Two bosons and an impurity in a one-dimensional trap

Two identical bosons A of mass 1 and an atom B of mass 4 move on a continuous line, each in a harmonic trap with ħ = ω = 1. Pairs repel by gδ(x − x′), with g(AA) = 3 and g(AB) = 5. E is the lowest level of odd parity of the internal motion, without the centre of mass's ½.

Bounds are rounded outwards (lower ones down, upper ones up). Gaps come from the printed numbers.

In mass-scaled coordinates this is a plane oscillator, where a pair of reduced mass μ makes a δ line of strength γ = g√μ: 3√(1/2) = 2.1213 for AA and 5√(4/5) = 4.4721 for AB. Each ordering fills a wedge of angle φ, with cos²φ = (1/2) × (4/5)/1² = 2/5 (50.768°) for AAB and cos²φ = (4/5) × (4/5)/4² = 1/25 (78.463°) for ABA. Free levels are 2, 4, 4, 6, 6, 6, 8, 8, …, and hard cores on all three pairs give 1 + 180°/50.768° in AAB, so 2 ≤ E ≤ 4.546.

In the free state with (1, 0) quanta along and across AA, √π V = 2.1213 + 2 × 4.4721 × 2/5 ≈ 5.699, so first order estimates 2 + 5.699/√π = 5.215, beyond even the hard-core value.

Weinstein weakens each line by letting it act on only n Hermite modes. With G their free resolvent, each negative eigenvalue of 1/γ + G(ε) is a level lifted above ε. Take ε = 3.33 and the mode x exp(−x²/2), which leaves 1.83 for the motion across. On one line G = Γ(−0.665)/2Γ(−0.165) = 0.293336. Between lines whose directions differ by θ, √π G = Σⱼ C(2j, j) 4⁻ʲ cos²ʲ⁻¹θ (cos²θ − 2j sin²θ)/(2j + 2 − ε):
AA and AB, θ = 50.768°: √(2/5) × [−1/1.33 − (2/5)/0.67 − (3/10)/2.67 − (4/25)/4.67 − (77/1000)/6.67 + …], so the whole series gives G = −0.540043
AB and the other AB, θ = 180° − 78.463°: −√(1/25) × [−1/1.33 − (47/50)/0.67 − (57/1000)/2.67 − 0.00286/4.67 − 0.000134/6.67 + …], so G = 0.245631.
On AA and the normalized sum of the AB modes (whose coupling to AA gains √2), 1/γ + G = [[0.471405 + 0.293336, −0.763736], [−0.763736, 0.223607 + 0.293336 + 0.245631]], with eigenvalues −7.9×10⁻⁵ and 1.53. Of one free level under 3.33, none can stay, so E ≥ 3.33. At 3.38, [[0.816, −0.776], [−0.776, 0.824]] lifts zero of one, too few.

Rayleigh–Ritz with polynomials in each wedge's polar coordinates gives upper bounds. Gaps are relative to the shift from 2, about 1.50.
n | trial functions | lower | upper | gap | time
1 | 4 | 3.33 | 4.04 | 47% | 70 ms
2 | 12 | 3.496 | 3.521 | 1.7% | 80 ms
4 | 40 | 3.50383 | 3.50454 | 0.047% | 90 ms
8 | 84 | 3.504449 | 3.504533 | 0.0056% | 0.13 s
16 | 180 | 3.504520 | 3.504533 | 0.00087% | 0.24 s
32 | 288 | 3.5045305 | 3.5045324 | 0.00013% | 0.59 s
So 3.5045305 ≤ E ≤ 3.5045324. Eight modes give 2.590 without AA (whose trial ⟨V⟩ is 0.470) and 2.599 without AB (whose trial ⟨V⟩ is 0.207).

The same methods enclose the other low levels of this symmetry.
level | free | bounds (lower at n = 8) | all cores hard
second | 4 | [5.236856, 5.236866] | 1 + 360°/78.463° ≈ 5.588 in ABA
third | 4 | [5.39904, 5.39940] | 3 + 180°/50.768° ≈ 6.546 in AAB
fourth | 6 | [6.829353, 6.829358] | 3 + 360°/78.463° ≈ 7.588 in ABA
fifth | 6 | [7.208109, 7.208176] | 1 + 360°/50.768° ≈ 8.091 in AAB
sixth | 6 | [7.31880, 7.31973] | 5 + 180°/50.768° ≈ 8.546 in AAB

Scaling all couplings:
g(AA), g(AB) | lower at n = 16 | upper
0.3, 0.5 | 2.2898289 | 2.2898293
1.5, 2.5 | 3.0317275 | 3.0317345
6, 10 | 3.926345 | 3.926356
30, 50 | 4.4079795 | 4.4079822